Sums of squares for a spin-½ chain with XYY, YYX, XZ, ZX and X terms

Each site n ∈ ℤ has a spin ½, with Pauli matrices Xₙ, Yₙ, Zₙ, and

H = Σₙ [XₙYₙ₊₁Yₙ₊₂ + YₙYₙ₊₁Xₙ₊₂ − XₙZₙ₊₁ − ZₙXₙ₊₁ + 2 Xₙ].

Bound the ground-state energy per site, e, by writing H as a constant plus squares.

Bounds are rounded outwards (lower ones down, upper ones up), but values after ≈ are rounded to the nearest. Gaps come from the printed numbers.

Term by term, e ≥ −6. Anticommuting terms do better, with a term shared among its translates where that helps: (X₁Y₂Y₃ − X₁Z₂ + 2X₂)² = 6 and (0.5Y₁Y₂X₃ + 0.5Y₂Y₃X₄ − Z₃X₄)² = 1.5, so e ≥ −√6 − √1.5 ≥ −3.675.

A square A†A has a nonnegative mean, and a Pauli string's lies in [−1, 1]. Write ≃ for equality once summed over translates.
A = 5 + 3X₂ − 3X₁Z₂ + 3X₁Y₂Y₃ has A†A = 52 + 30X₂ − 30X₁Z₂ + 30X₁Y₂Y₃ ≃ 52 + 30X₁ − 30X₁Z₂ + 30X₁Y₂Y₃.
B = 5 + 3X₂ − 3Z₂X₃ + 3Y₁Y₂X₃ has B†B = 52 + 30X₂ − 30Z₂X₃ + 30Y₁Y₂X₃ ≃ 52 + 30X₁ − 30Z₁X₂ + 30Y₁Y₂X₃.
The summand of H is then ≃ (1/30) A†A + (1/30) B†B − 52/15, so e ≥ −52/15 ≈ −3.4667.

A better choice:
C = 12 + 7X₃ − 7Z₃X₄ + 2Y₁Y₂X₃ + 6Y₂Y₃X₄ has C†C = 282 + 168X₃ + 28Y₁Y₂ − 168Z₃X₄ + 48Y₁Y₂X₃ + 144Y₂Y₃X₄ ≃ 282 + 168X₁ + 28Y₁Y₂ − 168Z₁X₂ + 192Y₁Y₂X₃.
D = 5 + 10X₃ − 4Y₁Y₂X₃ − 7iX₂Y₃X₄ has D†D = 190 + 100X₃ − 80Y₁Y₂ − 40Y₁Y₂X₃ + 140X₂Z₃X₄ ≃ 190 + 100X₁ − 80Y₁Y₂ + 140X₁Z₂X₃ − 40Y₁Y₂X₃.
E = 11 + 6X₃ − 2X₁Z₂ − 5X₂Z₃ + 2X₁Y₂Y₃ + 5X₂Y₃Y₄ has E†E = 215 + 132X₃ − 44X₁Z₂ − 110X₂Z₃ + 44X₁Y₂Y₃ − 44X₁Z₂X₃ + 110X₂Y₃Y₄ ≃ 215 + 132X₁ − 154X₁Z₂ + 154X₁Y₂Y₃ − 44X₁Z₂X₃.
The summand of H is then ≃ 0.00562 C†C + 0.00197 D†D + 0.00649 E†E − 3.35449 + 0.00216 X₁ − 0.00054 X₁Z₂ + 0.00024 Y₁Y₂ − 0.05584 Z₁X₂ + 0.00054 X₁Y₂Y₃ + 0.00976 X₁Z₂X₃ − 0.00024 Y₁Y₂X₃, so e ≥ −3.42381, after subtracting the sizes of the leftover strings.

Matrix-product states of bond dimension χ give e ≤ −3.2376 (χ = 2), −3.2400 (χ = 4) and −3.2401 (χ = 8 to 32). From its unrounded means, the best has ⟨C†C⟩ = 10.5, ⟨D†D⟩ = 13 and ⟨E†E⟩ = 10.5. With their weights these contribute 0.059 + 0.026 + 0.068 = 0.153 to its excess of about 0.184 over −3.42381, and the leftover strings the rest. The best product state found has −2.5981, which puts the correlation energy at about 0.6420. Gaps to −3.2401 below are fractions of that.

A semidefinite program finds the best squares built from all strings, of limited length, in a window of sites, with leftover terms of H bounded by their size:

most factors | most sites spanned | window | strings | e ≥ | gap | time
1 | 1 | 4 | 13 | −4.743 | 234% | 0.01 s
1 | 1 | 12 | 37 | −4.735 | 233% | 0.02 s
2 | 2 | 4 | 40 | −3.277 | 5.7% | 0.02 s
2 | 2 | 10 | 112 | −3.254 | 2.2% | 0.3 s
2 | 3 | 6 | 100 | −3.2427 | 0.40% | 0.2 s
3 | 3 | 4 | 112 | −3.252 | 1.9% | 0.2 s
3 | 3 | 6 | 208 | −3.2416 | 0.23% | 2 s
2 | 3 | 10 | 184 | −3.2414 | 0.20% | 2 s

So −3.2414 ≤ e ≤ −3.2401. The lower bound comes from the row (2, 3, 10), by a separate certificate that is not printed. The row (2, 3, 6) falls from −3.2427 to −3.2440 when the squares may not use YₙXₙ₊₁ anywhere, −3.2440 without XₙYₙ₊₁, −3.2435 without ZₙXₙ₊₁, −3.2435 without XₙZₙ₊₁, −3.2433 without YₙYₙ₊₁, −3.2432 without Xₙ, −3.2432 without YₙZₙ₊₁ and −3.2432 without ZₙYₙ₊₁. Other strings, which it uses no more than these, were not tested.

uncertified mean | best row's optimum | trial state
XₙYₙ₊₁Yₙ₊₂ | −0.369 | −0.367
YₙYₙ₊₁Xₙ₊₂ | −0.369 | −0.367
XₙZₙ₊₁ | 0.548 | 0.548
ZₙXₙ₊₁ | 0.548 | 0.548
Xₙ | −0.704 | −0.705
YₙYₙ₊₁ | 0.339 | 0.339
XₙZₙ₊₁Xₙ₊₂ | −0.671 | −0.671